Weighted cluster bounds for the t–J model on the chain of linked squares at n = 3/4

Spin-½ electrons move on an infinite one-dimensional lattice with sites A, B, C and D in each cell, and the operators c are projected so that no site is doubly occupied. Each cell's bonds, with the far end's cell offset in brackets, are of two types:
  α (in squares): A–B, A–C, B–D, C–D, with t = 1, J = 0.4
  β (links): D–A(1), with t = 0.5, J = 0.1
Coordination numbers are 3 for A and D, and 2 for B and C.

  H = Σ_bonds [−t T_ij + J(S_i·S_j − (1/4) n_i n_j)],

with T_ij = Σ_σ (c†_iσ c_jσ + h.c.), n_i = n_i↑ + n_i↓ and S_i the spin at i. There are n = 3/4 electrons per site, or 3 per cell, and e is the ground-state energy per site. How well do clusters of 2 to 10 sites bound e from below?

Bounds are rounded outwards (lower ones down, upper ones up), and levels are rounded down unless marked “about”. Unless stated otherwise, gaps and percentages come from the printed numbers.

Single bonds. Sharing each site's terms equally among its bonds writes H − μ Σ n_i, with μ = 1.5, as a sum of two-site operators h.
  α, 4 per cell (1 = A, 2 = B): h = −T_12 + 0.4 S_1·S_2 − 0.1 n_1 n_2 − 0.5 n_1 − 0.75 n_2. With N = 0 to 2 electrons the lowest levels are 0, −0.625 − 0.125√65 ≥ −1.6328 and −1.65.
  β, 1 per cell (1 = D, 2 = A): h = −0.5 T_12 + 0.1 S_1·S_2 − 0.025 n_1 n_2 − 0.5(n_1 + n_2). The levels are 0, −1 and −1.1.
A cell has ⟨Σ n_i⟩ = 3, so e ≥ [4 × (−1.65) − 1.1 + 1.5 × 3]/4 = −0.8000.

Upper bounds come from trial states. Uncorrelated sites, filled at random, have energy −153/2560. A Fermi sea with one fixed spin direction on each site (a net spin of 0.38 per site) gives e ≤ −0.50983. Matrix-product states of bond dimension 16 and 40 give e ≤ −0.57248 and −0.57265. A gap is the distance from a lower bound to −0.57265, relative to the energy −153/2560 + 0.57265 ≈ 0.51288 gained over the uncorrelated sites.

Anderson's clusters. Averaging a ground state over the lattice's symmetries keeps its energy and gives equivalent terms equal means. The equivalent sites are A ~ D and B ~ C. So if a cluster operator h has the same total coefficient, for each type of term, as one cell of H − μ Σ n_i, then 4e − 3μ = ⟨h⟩, which is at least the lowest level λ of h over all sectors of particle number and Sᶻ. Each bound has its own best μ, and a cluster's means refer to a mixture of the lowest states of h with the right density. The table gives the lower bound on e when each total is shared equally, and when the shares are optimized. Sites are named by position, so B1 is site B of cell 1.
row | sites | shape | bonds | largest sector | equal weights | optimized | gap | seconds
(a) | B0 D0 A1 | path | 1α 1β | 6 | −0.83853 | −0.77337 | 39% | <0.1
(b) | B0 C0 D0 A1 | star | 2α 1β | 12 | −0.82707 | −0.70567 | 26% | <0.1
(c) | A0 B0 C0 D0 A1 | 4-ring, one dangling site | 4α 1β | 30 | −0.61740 | −0.59739 | 4.8% | 0.1
(d) | A0 B0 C0 D0 A1 B1 | 4-ring, two dangling sites | 5α 1β | 90 | −0.63387 | −0.59379 | 4.1% | 0.2
(e) | D0 A1 B1 C1 D1 A2 | 4-ring, two dangling sites | 4α 2β | 90 | −0.64318 | −0.58821 | 3.0% | 0.1
(f) | A0 B0 C0 D0 A1 B1 C1 | 4-ring, three dangling sites | 6α 1β | 210 | −0.61995 | −0.58811 | 3.0% | 0.3
(g) | A0 B0 C0 D0 A1 B1 C1 D1 | two 4-rings | 8α 1β | 560 | −0.59365 | −0.58295 | 2.0% | 0.4
(h) | A0 B0 C0 D0 A1 B1 C1 D1 A2 | two 4-rings, one dangling site | 8α 2β | 1680 | −0.59842 | −0.57833 | 1.1% | 2
(i) | A0 B0 C0 D0 A1 B1 C1 D1 A2 B2 | two 4-rings, two dangling sites | 9α 2β | 4200 | −0.60966 | −0.57799 | 1.0% | 5
(j) | D0 A1 B1 C1 D1 A2 B2 C2 D2 A3 | two 4-rings, two dangling sites | 8α 3β | 4200 | −0.60999 | −0.57692 | 0.83% | 3
With equal weights (d), (e), (f), (h), (i) and (j) each lose to some smaller cluster. Optimized, (e) with 6 sites beats every equal-weight row.

Number the sites as listed, from 1. Row (a) has bonds α 12, β 23. Its optimized weights, at μ = 1.47, round to
  h = −4 T_12 − 0.5 T_23 + 1.6 S_1·S_2 + 0.1 S_2·S_3 − 0.4 n_1 n_2 − 0.025 n_2 n_3 − 2.46 n_2 − 0.48 n_3 − 2.94 n_1.
With 0, 1, 2, … electrons the lowest levels are about 0.00, −6.73, −7.503, −7.506. The proved minimum gives e ≥ [−7.50621 + 1.47 × 3]/4 ≥ −0.77406. A separate certificate, not shown, has less rounded coefficients, and its own minimum over all particle numbers gives −0.77337.

Row (d) has bonds α 12 13 24 34 56, β 45. Its optimized weights, at μ = 1, round to
  h = −1.8(T_12 + T_13)/2 − 2.09(T_24 + T_34)/2 − 0.11 T_56 − 0.5 T_45 + 0.39(S_1·S_2 + S_1·S_3)/2 + 1.19(S_2·S_4 + S_3·S_4)/2 + 0.02 S_5·S_6 + 0.1 S_4·S_5 + 0.03(n_1 n_2 + n_1 n_3)/2 − 0.31(n_2 n_4 + n_3 n_4)/2 − 0.12 n_5 n_6 − 0.025 n_4 n_5 − 0.93 n_1 − 0.87 n_4 − 0.2 n_5 − 2.08(n_2 + n_3)/2 + 0.08 n_6.
The levels are about 0.00, −2.94, −4.95, −5.348, −5.376, −5.374, −5.23. The proved minimum gives e ≥ [−5.37625 + 1 × 3]/4 ≥ −0.59407. A separate certificate with less rounded coefficients gives −0.59379.

Row (e) has bonds α 23 24 35 45, β 12 56. Its optimized weights, at μ = 1.01, round to
  h = −4(T_23 + T_24 + T_35 + T_45)/4 − 0.5(T_12 + T_56)/2 + 1.6(S_2·S_3 + S_2·S_4 + S_3·S_5 + S_4·S_5)/4 + 0.1(S_1·S_2 + S_5·S_6)/2 − 0.4(n_2 n_3 + n_2 n_4 + n_3 n_5 + n_4 n_5)/4 − 0.025(n_1 n_2 + n_5 n_6)/2 − 0.13(n_1 + n_6)/2 − 1.89(n_2 + n_5)/2 − 2.02(n_3 + n_4)/2.
The levels are about 0.00, −2.99, −5.02, −5.29, −5.384, −5.383, −5.27. The proved minimum gives e ≥ [−5.38440 + 1.01 × 3]/4 = −0.58860. A separate certificate with less rounded coefficients gives −0.58821.

Row (g) has bonds α 12 13 24 34 56 57 68 78, β 45. In its certificate, at μ = 1.01, h is the sum over rows of the coefficient times the average of the operators.
operators | equal share | mean at equal shares (uncertified) | optimized coefficient, rounded
T_ij on α bonds, total −4:
  T_12, T_13, T_68, T_78 | 1/2 | 0.35 | −1.81
  T_24, T_34, T_56, T_57 | 1/2 | 0.39 | −2.19
S_i·S_j on α bonds, total 1.6:
  S_1·S_2, S_1·S_3, S_6·S_8, S_7·S_8 | 1/2 | −0.29 | 0.34
  S_2·S_4, S_3·S_4, S_5·S_6, S_5·S_7 | 1/2 | −0.17 | 1.26
n_i n_j on α bonds, total −0.4:
  n_1 n_2, n_1 n_3, n_6 n_8, n_7 n_8 | 1/2 | 0.58 | −0.12
  n_2 n_4, n_3 n_4, n_5 n_6, n_5 n_7 | 1/2 | 0.49 | −0.28
n_i on A and D, total −2.02:
  n_1, n_8 | 1/2 | 0.78 | −0.84
  n_4, n_5 | 1/2 | 0.66 | −1.18
The terms that leave no choice add −0.5 T_45 + 0.1 S_4·S_5 − 0.025 n_4 n_5 − 2.02(n_2 + n_3 + n_6 + n_7)/4.
The levels are about 0.00, −1.74, −3.18, −4.25, −5.18, −5.332, −5.362, −5.344, −5.27. The proved minimum gives e ≥ [−5.36182 + 1.01 × 3]/4 ≥ −0.58296. A separate certificate with less rounded coefficients gives −0.58295. Equal weights let ⟨n_1⟩ exceed ⟨n_4⟩ by 0.12, and the optimum brings both to about 0.73.

Reweighting (g) gains 0.01070, or 51% of its gap at equal weights. By the unrounded bounds of separate runs, reweighting only S_i·S_j gives 90% of that gain, only n_i gives 51%, only n_i n_j gives 45% and only T_ij gives 7%. Reweighting all but S_i·S_j gives 58%, all but n_i gives 99%, all but n_i n_j gives over 99% and all but T_ij gives 97%.

The gap 0.01030 of (g) splits among the terms of H by the difference of their uncertified means:
term | coefficient per site | mean in the bound | in the best trial state | part of the gap
T_ij on α bonds | −1 | 0.3863 | 0.3739 | 0.0124
T_ij on β bonds | −0.125 | 0.4445 | 0.3996 | 0.0056
S_i·S_j on α bonds | 0.4 | −0.2121 | −0.2283 | −0.0065
n_i n_j on α bonds | −0.1 | 0.5309 | 0.5380 | −0.0007
S_i·S_j on β bonds | 0.025 | −0.0084 | −0.0279 | −0.0005
n_i n_j on β bonds | −1/160 | 0.4751 | 0.4768 | −0.00001

Result: −0.57692 ≤ e ≤ −0.57265, a gap of 0.83%. The lower bound comes from row (j), by a separate certificate that is not shown. The best mean-field energy found, −0.50983, is too high by 0.06282 to 0.06709.